Pairing of 8 active protons in the orbits above ⁷⁸Ni: quasi-spin bounds

Above a frozen core, the model keeps four levels (f5/2, p3/2, p1/2, g9/2) at ε = 0, 1.1, 2.5, 4 MeV, with room for 3, 2, 1, 5 time-reversed pairs. Of the 8 protons, one in f5/2 and one in p3/2 stay unpaired (seniority 2), and their fixed energy 1.1 is left out. With p_j pairs in level j, and S₊ = Σ S_j₊ creating a pair in any state,
H = 2.2 p₂ + 5 p₃ + 8 p₄ − G S₊S₋, G = 2 MeV.
Bound the lowest energy E in this sector.

Bounds are rounded outwards (lower ones down, upper ones up), and the terms that go into them to the safe side. Gaps come from the printed numbers, unless stated otherwise.

Blocking leaves Ω = 2, 1, 1, 5 places for 3 pairs. The levels are quasi-spins 1, 1/2, 1/2, 5/2, with S_j₊S_j₋ = p_j(Ω_j − p_j + 1). The Fermi sea p = (2, 1, 0, 0) gives E ≤ 2.2 − 2·(2·1 + 1·1) = −3.8. The total quasi-spin is ≤ 9/2, so its Casimir gives S₊S₋ ≤ 3·7 = 21 and E ≥ 2.2 − 2·21 = −39.8. The state φ that attains 21 fills each level to 1/3, and has energy (1/3)·47.2 − 42 ≤ −26.26.

Cauchy–Schwarz. With weights w = 0.28, 0.15, 0.13, 0.44 of sum 1, S₊S₋ ≤ Σ S_j₊S_j₋/w_j, so H ≥ Σ f_j(p_j) with convex f_j:
f₁ = −(2/0.28) p(3 − p), increments −14.29, 0
f₂ = 2.2 p − (2/0.15) p(2 − p), increments −11.13
f₃ = 5 p − (2/0.13) p(2 − p), increments −10.38
f₄ = 8 p − (2/0.44) p(6 − p), increments −14.73, −5.64, 3.45, 12.55, 21.64
The 3 smallest increments end at −11.13 (next: −10.38) and give p = (1, 1, 0, 1), so E ≥ −14.286 − 11.134 + 0 − 14.728 ≥ −40.15.

Schur complement. The state φ draws 3 of 9 places without replacement, so its energy variance is (3·6/8)·[349.84/9 − (47.2/9)²] ≤ 25.576. Orthogonal to φ the quasi-spin is ≤ 7/2, so S₊S₋ ≤ 2·6 and H ≥ 2.2 − 2·12 = −21.8. With φ's energy rounded down, the lower root of (−26.267 − E)(−21.8 − E) = 25.576 gives E ≥ −29.57.

Barta. No off-diagonal element of H is positive, so E is at least the least local energy Hψ/ψ of any ψ > 0. With the amplitude Π x_j^p_j on each placement of the 3 pairs, Hψ/ψ = Σ 2ε_j p_j − G[3 + (Σ p_j/x_j)(Σ (Ω_j − p_j) x_j)]. For x = 1, 0.882, 0.733, 0.633, the five lowest of the 11 fillings p and the highest are
(0, 0, 0, 3): 24 − 2·(3 + 4.73934·4.881) ≥ −28.266
(0, 0, 1, 2): 21 − 2·(3 + 4.52382·4.781) ≥ −28.257
(2, 1, 0, 0): 2.2 − 2·(3 + 3.1338·3.898) ≥ −28.232
(2, 0, 1, 0): 5 − 2·(3 + 3.3643·4.047) ≥ −28.231
(1, 1, 1, 0): 7.2 − 2·(3 + 3.49805·4.165) ≥ −27.939
(1, 1, 0, 1): 10.2 − 2·(3 + 3.71357·4.265) ≥ −27.477
So E ≥ −28.266.

Two-level pieces. Write H as a sum of three pieces, each with one step of the spectrum and a share of G, so that E is at least the sum of their minima. With q pairs above level k, a piece is tridiagonal in q, for two quasi-spins that Perron–Frobenius makes maximal.
k | piece | quasi-spins | q | lowest ≥
1 | 2.2 q − 0.5 S₊S₋ | 1, 7/2 | 1 to 3 | −5.825
2 | 2.8 q − 0.72 S₊S₋ | 3/2, 3 | 0 to 3 | −10.159
3 | 3 q − 0.78 S₊S₋ | 2, 5/2 | 0 to 3 | −12.103
Piece 1 has diagonal (−2.3, −2.6, −0.9) and off-diagonal −0.5·(√24, √30). Shifted by 5.825, its pivots are 3.53, 1.52, 9.6×10⁻⁵ > 0.
Piece 2 has diagonal (−2.16, −4.4, −3.76, −0.24) and off-diagonal −0.72·(√18, √40, 6). Shifted by 10.159, its pivots are 8.00, 4.59, 1.88, 0.012 > 0.
Piece 3 has diagonal (−4.68, −5.58, −3.36, 1.98) and off-diagonal −0.78·(√30, √48, 6). Shifted by 12.103, its pivots are 7.42, 4.06, 1.56, 0.020 > 0.
Summing all three, E ≥ −28.087.

The projected BCS state (S₁₊ + 0.88 S₂₊ + 0.74 S₃₊ + 0.63 S₄₊)³|blocked⟩/3! has a squared norm of about 16.1, the t³ coefficient of (1 + t)² (1 + 0.7744 t) (1 + 0.5476 t) (1 + 0.3969 t)⁵. It has ⟨p⟩ ≈ 0.985, 0.420, 0.328, 1.27 and, from unrounded values, Σ 2ε_j⟨p_j⟩ ≤ 12.70397 and ⟨S₊S₋⟩ ≥ 20.224017, so E ≤ 12.70397 − 2·20.224017 ≤ −27.7440. Barta's least and greatest local energies Hψ/ψ for a converged ψ > 0 (11 components, 10 ms) give −27.7460 ≤ E ≤ −27.7459, with ⟨p⟩ ≈ 0.983, 0.417, 0.329, 1.27. That upper bound is a gain of 23.9459 MeV on the sea, of which this projected state misses 0.0079%.

The column G = 2 gives the gap from each lower bound above to −27.7459, as a share of that gain. The other two use their own gains, and retuned, unrounded bounds.
method | G = 0.5 | G = 2 | G = 8 | time
Casimir | 520% | 50% | 10% | <1 ms
Cauchy–Schwarz | 139% | 52% | 31% | 40 ms
Schur | 366% | 7.6% | 0.057% | <1 ms
Barta | 58% | 2.2% | 0.085% | 10 ms
two-level pieces | 61% | 1.4% | 0.061% | 20 ms